Ising ring of six spins with a uniform cavity mode

With Pauli matrices X, Y, Z, and no cut-off on the quanta, whose energy is the unit,
H = h + a†a + gV(a + a†), g = 0.2,
h = X₁ + X₂ + X₃ + X₄ + X₅ + X₆ + 0.5(Z₁Z₂ + Z₁Z₆ + Z₂Z₃ + Z₃Z₄ + Z₄Z₅ + Z₅Z₆),
V = Z₁ + Z₂ + Z₃ + Z₄ + Z₅ + Z₆.
Enclose the lowest energy E.

Bounds are rounded outwards (lower ones down, upper ones up). Gaps come from the printed numbers.

h has the lowest level −6.3847. With |A|² = A†A, dropping |a + gV|² leaves h − 0.04V² ≥ −6.543, where
V² = 6 + 2(Z₁Z₂ + Z₁Z₃ + Z₁Z₄ + Z₁Z₅ + Z₁Z₆ + Z₂Z₃ + Z₂Z₄ + Z₂Z₅ + Z₂Z₆ + Z₃Z₄ + Z₃Z₅ + Z₃Z₆ + Z₄Z₅ + Z₄Z₆ + Z₅Z₆).
The bound ignores the commutators
C = [h, V] = −2i(Y₁ + Y₂ + Y₃ + Y₄ + Y₅ + Y₆),
D = [V, C] = −4(X₁ + X₂ + X₃ + X₄ + X₅ + X₆),
C†C = 24 + 8(Y₁Y₂ + Y₁Y₃ + Y₁Y₄ + Y₁Y₅ + Y₁Y₆ + Y₂Y₃ + Y₂Y₄ + Y₂Y₅ + Y₂Y₆ + Y₃Y₄ + Y₃Y₅ + Y₃Y₆ + Y₄Y₅ + Y₄Y₆ + Y₅Y₆).

Eigenstates have ⟨[H, Va]⟩ = ⟨(C − V)a − gV²⟩ = 0. Adding cg times this and its adjoint turns the square into |a + g(1 − c)V − gcC|², and leaves h − g²[(1 + c²)V² − c(1 − c)D + c²C†C]. Its lowest level, a lower bound on E for any c, is at least −6.475 at c = 0.1, −6.459 at 0.15, −6.454 at 0.2, −6.462 at 0.25 and −6.482 at 0.3 (near the best of eleven values tried, 30 ms in all). For c = 0.2 the operator is
h − 0.0416V² + 0.0064D − 0.0016C†C = −0.288 + 0.9744(X₁ + X₂ + X₃ + X₄ + X₅ + X₆) − 0.0128(Y₁Y₂ + Y₁Y₃ + Y₁Y₄ + Y₁Y₅ + Y₁Y₆ + Y₂Y₃ + Y₂Y₄ + Y₂Y₅ + Y₂Y₆ + Y₃Y₄ + Y₃Y₅ + Y₃Y₆ + Y₄Y₅ + Y₄Y₆ + Y₅Y₆) + 0.4168(Z₁Z₂ + Z₁Z₆ + Z₂Z₃ + Z₃Z₄ + Z₄Z₅ + Z₅Z₆) − 0.0832(Z₁Z₃ + Z₁Z₄ + Z₁Z₅ + Z₂Z₄ + Z₂Z₅ + Z₂Z₆ + Z₃Z₅ + Z₃Z₆ + Z₄Z₆).

The adiabatic bound works with the coordinate q = (a + a†)/2 instead. The zero-point energy of an oscillator of frequency κ gives a†a ≥ (1 − κ²)q² − (1 − κ)/2, and what is left can be minimized at each q. The lowest level of h + 0.4qV is concave in q, so it lies above its chords, and its slope is at most 2.4 in size. At q = 0, ±0.2, …, ±1.4 it is at least −6.385, −6.393, −6.417, −6.456, −6.512, −6.584, −6.672, −6.776. With κ = 0.7 the worst piece is −6.385 − 0.04q + 0.51q² − 0.15, at q ≈ 0.039, so E ≥ −6.536. A finer and wider grid gives −6.445 at κ = 0.88, and a coherent state at q = 0 gives E ≤ −6.384.

Ritz gives −6.4218 with 1 quantum, −6.42409 with 2 and −6.4242598 with 4. From below, E ≥ x if every 64×64 pivot Fₙ = h + n − x − (n + 1)g²VFₙ₊₁⁻¹V is positive, where a completed square shows Fₙ ≥ n/2 for large n. With that and Ritz at 17 quanta, E is in [−6.4242605, −6.4242604] (0.1 s). Relative to the shift from h's level (≈ 0.0396) the gaps are 300% (square), 75% (commutator) and 52% (adiabatic).

uncertified means | h | V² | D | C†C
lowest level at c = 0 | −6.37 | 4.19 | 22.66 | 30.64
at c = 0.2 | −6.38 | 4.03 | 22.55 | 31.58
Ritz state, with ⟨a†a⟩ ≈ 0.012 | −6.35 | 3.91 | 22.36 | 33.46

As g varies, with the lower bounds on the left:
g | square | commutator (c) | adiabatic (κ) | E | coherent state
0.05 | −6.395 | −6.389 (0.2) | −6.389 (0.993) | [−6.388, −6.387] | −6.384
0.1 | −6.423 | −6.402 (0.2) | −6.400 (0.97) | [−6.395, −6.394] | −6.384
0.15 | −6.471 | −6.423 (0.2) | −6.415 (0.94) | [−6.407, −6.406] | −6.384
0.2 | −6.543 | −6.454 (0.2) | −6.445 (0.88) | [−6.425, −6.424] | −6.384
0.3 | −6.773 | −6.557 (0.2) | −6.536 (0.7) | [−6.484, −6.483] | −6.384
0.4 | −7.208 | −6.771 (0.25) | −6.687 (0.4) | [−6.605, −6.604] | −6.384